A relativistic kinetic energy with a quartic potential in two dimensions

(a) A particle in two dimensions has H = √(p² + M²) + V with M = 0 and V = 4r⁴ (ħ = c = 1). Enclose its lowest energy E₀ with angular momentum ℓ = 3.
(b) As in (a), with M = 1/2.

Bounds are rounded outwards (lower ones down, upper ones up). Gaps and percentages come from the rounded numbers as printed.

(a) Writing ψ = r³e^(3iθ)f(r) makes f a radial function in 8 dimensions, on which |p| acts as it does there. As e^(−t|p|) preserves positivity, Barta's |p| ≥ (|p|φ)/φ holds for φ > 0. On the Poisson kernel b(b² + r²)^(−9/2), and on its integral over b, |p| acts as −∂/∂b.

φ = (4/9 + r²)^(−7/2) gives |p| ≥ (14/3)/(4/9 + r²). With U = V + (14/3)/(4/9 + r²),
  (9r² + 4)(U − 88/15) = 36r⁶ + 16r⁴ − 264r²/5 + 278/15 = 36r²(r² − 2/3)² + 64(r² − 43/80)² + 13/300 ≥ 0
so E₀ ≥ 88/15 > 5.86.

φ = (1 + r²)^(−9/2) gives |p| ≥ (8 − r²)/(1 + r²). With U = V + (8 − r²)/(1 + r²),
  (r² + 1)(U − 6) = 4r⁶ + 4r⁴ − 7r² + 2 = (r² − 1/2)²(4r² + 8) ≥ 0
so E₀ ≥ 6.

Upper bound. The state f = e^(−a²r²/2) has ⟨H⟩ = 35√π·a/32 + 80/a⁴. That is least near a = 2.78, and a = 8/3 gives E₀ ≤ 35√π/12 + 405/256 < 6.76.

So 6.00 ≤ E₀ ≤ 6.76, a gap of 11% of the height above M + min V (6.72). Numerically (uncertified) E₀ ≈ 6.719. On the same scale the lower bounds 5.86 and 6.00 miss it by 13% and 11%, and the upper by 0.61%.

(b) By Cauchy–Schwarz, √(p² + M²) ≥ k|p| + M√(1 − k²) for 0 ≤ k ≤ 1.

φ = (4/9 + r²)^(−7/2) gives |p| ≥ (14/3)/(4/9 + r²). With k = 24/25 and U = V + (24/25)((14/3)/(4/9 + r²)),
  (9r² + 4)(U − 17/3) = 36r⁶ + 16r⁴ − 51r² + 1324/75 = 36r²(r² − 1/2)² + 52(r² − 15/26)² + 337/975 ≥ 0
so E₀ ≥ 17/3 + 7/50 = 871/150 > 5.80.

φ = (1 + r²)^(−9/2) gives |p| ≥ (8 − r²)/(1 + r²). With k = 24/25 and U = V + (24/25)((8 − r²)/(1 + r²)),
  (r² + 1)(U − 23/4) = 4r⁶ + 4r⁴ − 671r²/100 + 193/100 = (r² − 1/2)²(4r² + 193/25) + 7r⁴/25 + r²/100 ≥ 0
so E₀ ≥ 23/4 + 7/50 = 589/100 = 5.89.

Upper bound. The state f = e^(−a²r²/2) has ⟨H⟩ ≤ √(4a² + 1/4) + 80/a⁴, by concavity of the root. That is least near a = 2.76, and a = 8/3 gives E₀ ≤ √1033/6 + 405/256 < 6.94.

So 5.89 ≤ E₀ ≤ 6.94, a gap of 17% of the height above M + min V (6.24). Numerically (uncertified) E₀ ≈ 6.744. On the same scale the lower bounds 5.80 and 5.89 miss it by 15% and 14%, and the upper by 3.1%.